Ground-state phase diagram of the hard-core lattice gas on the Shastry–Sutherland lattice

The infinite Shastry–Sutherland lattice has sites (1,−2), (−2,−1), (2,1), (−1,2), repeated with periods (6,0) and (0,6), with metric R² = x² + y². Each site has an occupation n = 0 or 1, and H = Σ V nᵢnⱼ − Σ μ nᵢ, counting each pair once, with couplings labelled by symmetry class. No two particles may form a pair of class 1 or 2.

class | R² | example | pairs per site
1 | 8 | (4,−1) to (2,1) | 1/2
2 | 10 | (2,1) to (−1,2) | 2
3 | 20 | (−2,−1) to (2,1) | 1
4 | 32 | (1,−2) to (5,2) | 1/2
5 | 34 | (1,−2) to (−4,1) | 2

Bound the ground-state energy per site, E₀, for all real V₃, V₄, V₅ and μ.

With spatial averages θ = ⟨n⟩ and P = ⟨nᵢnⱼ⟩, the energy per site is E = −μθ + V₃P₃ + (1/2)V₄P₄ + 2V₅P₅. An inequality that holds in every state of a small cluster can be averaged over all the cluster's symmetry images. That makes it a linear constraint on these moments in any configuration, periodic or not. Below, a, b, c, … are the values on a cluster's sites, in order, and brackets give the classes of their pairs.

On the pair a (1,−2), b (5,2) [in class 4], L₁ = ⟨b(1−a)⟩ = θ − P₄ ≥ 0.
On the triangle a (−2,−1), b (2,1), c (1,4) [bc excluded; ab in class 3; ac in 5], the integer N = b+c−a has ⟨N⟩ = θ and ⟨N²⟩ = 3θ − 2P₃ − 2P₅, so N(N−1) ≥ 0 gives L₂ = θ − P₃ − P₅ ≥ 0.
On (4,−1), (−1,2), (1,4) [bc excluded; ab, ac in 5], (b+c−a)(b+c−a−1) ≥ 0 gives L₃ = θ − 2P₅ ≥ 0.
On a (−1,2), b (1,4), c (5,2), d (1,−2) [ab excluded; bc, da in 3; cd in 4], one of a ≠ b, b = c, c = d, d = a must fail. Their failure rates obey (1 − 2θ) + 2(2θ − 2P₃) + (2θ − 2P₄) ≥ 1, or L₄ = 2θ − 2P₃ − P₄ ≥ 0.
On the rhombus a (1,−2), b (4,−1), c (2,1), d (5,2) [ab, ac, bc, bd, cd excluded; ad in 4], N = a+b+c+d has ⟨N⟩ = 4θ and ⟨N²⟩ = 4θ + 2P₄, so (N−1)(N−2) ≥ 0 gives L₅ = 1 − 4θ + P₄ ≥ 0.
On a (4,−1), b (2,1), c (−1,2), d (1,4) [ab, bc, bd, cd excluded; ac, ad in 5], N = a+b+c+d has ⟨N⟩ = 4θ and ⟨N²⟩ = 4θ + 4P₅, so (N−1)(N−2) ≥ 0 gives L₆ = 1 − 4θ + 2P₅ ≥ 0.
On the square a (1,−2), b (−2,−1), c (2,1), d (−1,2) [ab, ac, bd, cd excluded; ad, bc in 3], N = a+b+c+d has ⟨N⟩ = 4θ and ⟨N²⟩ = 4θ + 4P₃, so (N−1)(N−2) ≥ 0 gives L₇ = 1 − 4θ + 2P₃ ≥ 0.
On (1,−2), (−1,2), (5,2) [ab in 3; ac in 4; bc in a further class 6, with R² = 36], (a+b−c)(a+b−c−1) ≥ 0 gives θ + P₃ − P₄ − P₆ ≥ 0. On a (1,−2), b (4,−1), c (2,1), d (−1,2), e (1,4) [ab, ac, bc, cd, ce, de excluded; ad in 3; bd, be in 5; ae in 6], N = a+b+c+d+e has ⟨N⟩ = 5θ and ⟨N²⟩ = 5θ + 2P₃ + 4P₅ + 2P₆, so (N−1)(N−2) ≥ 0 gives 1 − 5θ + P₃ + 2P₅ + P₆ ≥ 0. Adding these two cancels P₆ and leaves L₈ = 1 − 4θ + 2P₃ − P₄ + 2P₅ ≥ 0.
On (1,−2), (−1,2), (5,2) [ab in 3; ac in 4; bc in 6], (a+b−c)(a+b−c−1) ≥ 0 gives θ + P₃ − P₄ − P₆ ≥ 0. On a (1,−2), b (−2,−1), c (2,1), d (−1,2), e (1,4) [ab, ac, bd, cd, ce, de excluded; ad, bc in 3; be in 5; ae in 6], N = a+b+c+d+e has ⟨N⟩ = 5θ and ⟨N²⟩ = 5θ + 4P₃ + 2P₅ + 2P₆, so (N−1)(N−2) ≥ 0 gives 1 − 5θ + 2P₃ + P₅ + P₆ ≥ 0. Adding these two cancels P₆ and leaves L₉ = 1 − 4θ + 3P₃ − P₄ + P₅ ≥ 0.
On a (1,−2), b (−2,−1), c (4,−1), d (2,1), e (−1,2), f (5,2), g (1,4), add these lines, whose means follow the arrows:
  f − (b + c + d + e + g) → −4θ
  2ae + bd + fg → 4P₃
  −2af → −2P₄
  bg + ce + cg → 3P₅
  bc − ef → 0, in class 6
Over 23 allowed states the least sum is −1, so L₁₀ = 1 − 4θ + 4P₃ − 2P₄ + 3P₅ ≥ 0.
On a (2,−5), b (−1,−4), c (1,−2), d (−2,−1), e (4,−1), f (−4,1), g (2,1), k (8,1), l (−1,2), m (5,2), o (1,4), p (7,4), r (4,5), s (2,7), add:
  2(f + s) − 2(a + e + k) − 3(c + d + m + r) − 5(l + o) − 6g → −30θ
  5(cl + mo) + 3(dg + gr) + 2(ae + ek) → 20P₃
  −2cm → −2P₄
  2(do + lr) − (cf + fo + ls + ms) − 2(bf + ps) → −4P₅
  2(am + ck) − 2(cr + dm) → 0, in a further class 7, with R² = 58
  2ak − 2fs → 0, in a further class 9, with R² = 72
Over 356 allowed states the least sum is −8, so L₁₁ = 4 − 15θ + 10P₃ − P₄ − 2P₅ ≥ 0.
On a cluster of 22 sites, optimized weights (not listed), checked on all 6,884 allowed states, give L₁₂ = 6 − 24θ + 20P₃ − 9P₄ + 12P₅ ≥ 0.

These, with the obvious P₃ ≥ 0, P₄ ≥ 0 and P₅ ≥ 0, enclose a polytope with 13 vertices. As E is linear, its least value at a vertex bounds E₀ from below.

vertex | k with Lₖ = 0 | θ | P₃ | P₄ | P₅ | E
I | 5, 6, 7, 8, 9, 10, 12 | 1/4 | 0 | 0 | 0 | −μ/4
II | 1, 2, 3, 4 | 0 | 0 | 0 | 0 | 0
III | 2, 4, 5, 6 | 1/4 | 1/4 | 0 | 0 | (V₃ − μ)/4
IV | 1, 4, 6, 8, 10 | 1/4 | 1/8 | 1/4 | 0 | (V₃ + V₄ − 2μ)/8
V | 3, 5, 7, 11 | 1/4 | 0 | 0 | 1/8 | (V₅ − μ)/4
VI | 1, 2, 3, 4, 5, 6, 7, 8, 9, 11 | 1/3 | 1/6 | 1/3 | 1/6 | (V₃ + V₄ + 2V₅ − 2μ)/6
VII | 1, 10 | 1/6 | 0 | 1/6 | 0 | (V₄ − 2μ)/12
VIII | 2, 3, 5 | 1/4 | 1/8 | 0 | 1/8 | (V₃ + 2V₅ − 2μ)/8
IX | 1, 8, 9, 12 | 2/7 | 3/28 | 2/7 | 3/28 | (3V₃ + 4V₄ + 6V₅ − 8μ)/28
X | 1, 3, 9, 10, 12 | 2/9 | 0 | 2/9 | 1/9 | (V₄ + 2V₅ − 2μ)/9
XI | 1, 8, 10, 12 | 4/15 | 1/10 | 4/15 | 1/15 | (3V₃ + 4V₄ + 4V₅ − 8μ)/30
XII | 3, 9, 11 | 6/25 | 0 | 4/25 | 3/25 | (2V₄ + 6V₅ − 6μ)/25
XIII | 7, 9, 11 | 1/4 | 0 | 1/12 | 1/12 | (V₄ + 4V₅ − 6μ)/24

Periodic structures realize these:
I: particles only where x − y ≡ 1 mod 3 (4-site cell).
II: the empty lattice.
III: particles only where x − y ≡ 1, 11 mod 12 (8-site cell).
IV: particles only where y ≡ 0 mod 4 (8-site cell).
V: particles only where y ≡ 1, 8 mod 12 (8-site cell).
VI: particles only where y ≡ 1, 5 mod 9 (12-site cell).
VII: particles only where x − y ≡ 1, 2 mod 9 (12-site cell).
VIII: particles only at (5,−4), (−2,−1), (2,1), (7,4), with periods (12,0), (0,12) (16-site cell).
IX: particles only where 3x + 2y ≡ 1, 2, 10, 14, 22, 23, 26, 40 mod 42 (28-site cell).
X: particles only at (4,−7), (−1,−4), (7,−2), (2,1), (−7,2), (−2,5), (8,7), (−5,10), with periods (18,0), (0,18) (36-site cell).
XI: particles only at (−7,−10), (−1,−10), (7,−8), (2,−5), (−7,−4), (−2,−1), (2,1), (8,1), (−2,5), (4,5), (8,7), (−5,10), (4,11), (−1,14), (−5,16), (7,16), with periods (18,0), (0,30) (60-site cell).
XII: particles only at (4,−13), (14,−11), (−1,−10), (−11,−8), (4,−7), (10,−7), (−7,−4), (−1,−4), (7,−2), (13,−2), (−4,1), (2,1), (−13,2), (7,4), (−8,5), (2,7), (−13,8), (11,8), (−8,11), (−2,11), (8,13), (14,13), (−11,16), (−5,16), with periods (30,0), (0,30) (100-site cell).

No structure was found for XIII, so the bounds do not meet everywhere. At μ = 4, V₃ = 3, V₄ = −1, V₅ = 0, for example, XIII and XII give −25/24 ≤ E₀ ≤ −26/25, a gap of 0.16% of the range of the realized vertices' energies, −26/25 to 0. A realized vertex is a ground state wherever no adjacent vertex (in brackets) is lower, for example:
X: 4V₄ + 8V₅ + μ ≤ 0 (I), 2μ ≥ V₄ + 2V₅ (II), 3V₃ + V₄ + 2V₅ ≥ 2μ (VI), 2μ ≥ V₄ + 8V₅ (VII), 27V₃ + 8V₄ ≥ 2V₅ + 16μ (IX), 9V₃ + 2V₄ ≥ 8V₅ + 4μ (XI), 4V₅ ≥ 7V₄ + 4μ (XII).
XI: μ ≥ 6V₃ + 8V₄ + 8V₅ (I), 3V₃ + 2μ ≥ V₄ + 16V₅ (IV), 3V₃ + 4V₄ + 34V₅ ≥ 8μ (IX), 8V₅ + 4μ ≥ 9V₃ + 2V₄ (X).
XII: V₅ ≥ 8V₄ + μ (V), 25V₃ + 13V₄ + 14V₅ ≥ 14μ (VI), 7V₄ + 4μ ≥ 4V₅ (X), 23V₄ + 44V₅ + 6μ ≤ 0 (XIII).

The last table starts from the box in which each moment has its own range, and admits the Lₖ by cluster size. It counts the region's vertices and those that a structure realizes. The searches whose results were kept took 2 s.

inequalities | vertices | realized | relative volume
none | 16 | 1 | 2520
up to 2 sites | 12 | 1 | 1260
up to 3 sites | 9 | 1 | 236
up to 4 sites | 9 | 7 | 1.09
up to 5 sites | 10 | 8 | 1.02
up to 7 sites | 11 | 9 | 1.001
up to 14 sites | 12 | 10 | 1.0003
up to 22 sites | 13 | 12 | 1.0000